Moment hierarchy for the mixed-spin (2, 1) Heisenberg model on the NiAs net

Spins 2 (A sites) and 1 (B sites) sit on the infinite NiAs net (octahedral and trigonal-prismatic sites). Its 3D cell has four sites (A1, A2, B1, B2), and B1(1,0,0) is B1 shifted by (1,0,0) cells. Each cell's twelve bonds are equivalent, with J = 1: A1–B1, A1–B1(1,0,0), A1–B1(0,−1,0), A1–B2, A1–B2(−1,0,0), A1–B2(0,1,0), A2–B1, A2–B1(1,0,0), A2–B1(0,−1,0), A2–B2(0,0,−1), A2–B2(−1,0,−1), A2–B2(0,1,−1).
H = Σ J Sᵢ·Sⱼ counts each bond once, with ħ = 1. Bound the ground-state energy per site, e.

Bounds and proved ranges are rounded outwards (lower ends down, upper ends up). Gaps and percentages come from the printed numbers.

Let c be the mean of ⟨S·S⟩ over the bonds. Then e = 3c. Squares give a first bound. Their four-spin terms cancel by S×S = iS, and an unbonded pair is given its extreme S·S.
Let S be B1's spin, and L the sum over A1, A1(−1,0,0), A1(0,1,0), A2, A2(−1,0,0), A2(0,1,0). For U = −13S − L + iS×L and V = 13 + S·L,
  0 ≤ U†·U + V² = 507 + 75S·L + 3L².
On average S·L = 6c and L² ≤ 156, so 450c ≥ −975.
Multiplying by 0.006667 gives e ≥ −6.50033 + R, with the remainder R = −0.00015 c. Since c ≤ 2, R ≥ −0.0003. So e ≥ −6.5007.

Any state bounds e from above. These repeat a unit along the given cell vectors, perhaps with commuting or disjoint gates on top, so that interval arithmetic can evaluate them on the infinite lattice.
optimized unit | repeated by | e ≤
four unentangled spins | (1,0,0) (0,1,0) (0,0,1) | −6 + 10⁻⁶
four spins with 12 commuting gates exp(−iθSᶻSᶻ), one a bond, in local axes | (1,0,0) (0,1,0) (0,0,1) | −6.3424
two 8-site clusters | (2,0,0) (1,2,0) (0,0,1) | −6.1662
two 8-site clusters joined by eight 2-site gates | (2,2,0) (1,0,1) (1,0,−1) | −6.2277

The matrix ⟨P†Q⟩ over any list of operators is positive semidefinite in every state. A ground state averaged over symmetries keeps its energy, so entries can be equated under translations and 24 point operations, and many vanish or coincide by spin symmetries and time reversal. Optimizing over the remaining entries, or moments, is a semidefinite program, whose dual certificate is verified in interval arithmetic. Lists are centred on A1 and B1, with 1 included, and reach is the sum of an operator's sites' distances from the centre, in bonds. For example, with A1, B1, B2 as sites 0 to 2, the matrix's real part, summed over components, includes
P \ Q | S₀ | S₁ | S₂ | iS₀×S₁ | iS₀×S₂
S₀ | 6 | c | c | −c | −c
S₁ | c | 2 | ⟨S₁·S₂⟩ | c | 0
S₂ | c | ⟨S₁·S₂⟩ | 2 | 0 | c
iS₀×S₁ | −c | c | 0 | 12 − c − ⟨(S₀·S₁)²⟩ | 6⟨S₁·S₂⟩ − Re⟨(S₀·S₁)(S₀·S₂)⟩
iS₀×S₂ | −c | 0 | c | 6⟨S₁·S₂⟩ − Re⟨(S₀·S₁)(S₀·S₂)⟩ | 12 − c − ⟨(S₀·S₂)²⟩

rung | operators added (how many at each centre) | moments | e ≥ | relative gap to −6.3424 | seconds
1 | Sᵢ to reach 1 (7+7) | 7 | −10.3924 | 64% | <0.1
2 | Sᵢ to reach 3 (69+67) | 70 | −10.3924 | 64% | <0.1
3 | Sᵢ·Sⱼ on bonds to reach 5 (126+114) | 299 | −10.3924 | 64% | 0.3
4 | Sᵢ×Sⱼ on bonds to reach 3 (36+36) | 405 | −6.5636 | 3.5% | 0.8
5 | rank-2 SᵢSⱼ on bonds to reach 3 (36+36) | 405 | −6.5633 | 3.5% | 0.8
6 | products of spins two steps apart to reach 2 (105+99) | 1112 | −6.4118 | 1.1% | 2
7 | three-spin products to reach 2 (60+60) | 1313 | −6.4078 | 1.0% | 3
8 | Sᵢ to reach 5 (257+255); Sᵢ×Sⱼ on bonds to reach 5 (126+114); rank-2 SᵢSⱼ on bonds to reach 5 (126+114) | 3764 | −6.3991 | 0.89% | 26
Rank 2 is the symmetric traceless part of the tensor product, and pairs two steps apart get all three products. Three-spin products live on connected triples, as Sᵢ(Sⱼ·Sₖ) and Sᵢ·(Sⱼ×Sₖ). The levels of a six-arm star require 6c ≥ −13, but rungs 1, 2, 3, 4 and 5 have −20.785, −20.785, −20.785, −13.127 and −13.127. Rung 6 has −12.824.

Starting from rung 7's −6.4078, each group of operators is either dropped or extended by one shell, and the extensions' gains were used to choose rung 8:
operators | e ≥ if dropped | next reach (how many) | moments | e ≥ if extended
Sᵢ | −6.5204 | 4 (143+141) | 1971 | −6.4030
Sᵢ·Sⱼ on bonds | −6.4251 | 7 (288+288) | 2060 | −6.4078
Sᵢ×Sⱼ on bonds | −6.5764 | 5 (126+114) | 2121 | −6.4022
rank-2 SᵢSⱼ on bonds | −6.4078 | 5 (126+114) | 2121 | −6.4078
products of spins two steps apart | −6.4572 | not run | – | –
three-spin products | −6.4118 | 3 (180+180) | 2379 | −6.4044
Dropping Sᵢ×Sⱼ on bonds costs most, 0.1686 or 258% of that rung's gap. Of the extensions that were run, that of Sᵢ×Sⱼ on bonds gains most, 0.0056 or 8.6% of that rung's gap.

Rung 8 raises the −6.5007 worked out above to −6.3991, with a separate certificate that isn't printed. So −6.3991 ≤ e ≤ −6.3424, which is 0.3424 to 0.3991 below the unentangled state's −6. Quantum Monte Carlo on 1024 sites at temperature 1/20 gives an uncertified −6.3821 ± 0.0012, 30% of the way from the lower bound to the upper. Minimizing and maximizing a mean under rung 7 and e ≤ −6.3424 bounds it too.
symmetry-averaged mean | rung 8, uncertified | proved range
S·S on A1–A2 (2 steps) | 3.914 | ≥ 3.685
S·S on A1–A1(1,0,0) (2 steps) | 3.885 | 3.708 to 3.985
S·S on A1–B1(1,1,0) (3 steps) | −1.880 | −2.042 to −1.671
S·S on A1–B1(0,0,1) (3 steps) | −1.876 | −2.077 to −1.605
S·S on A1–A1(0,0,1) (4 steps) | 3.835 | ≥ 2.932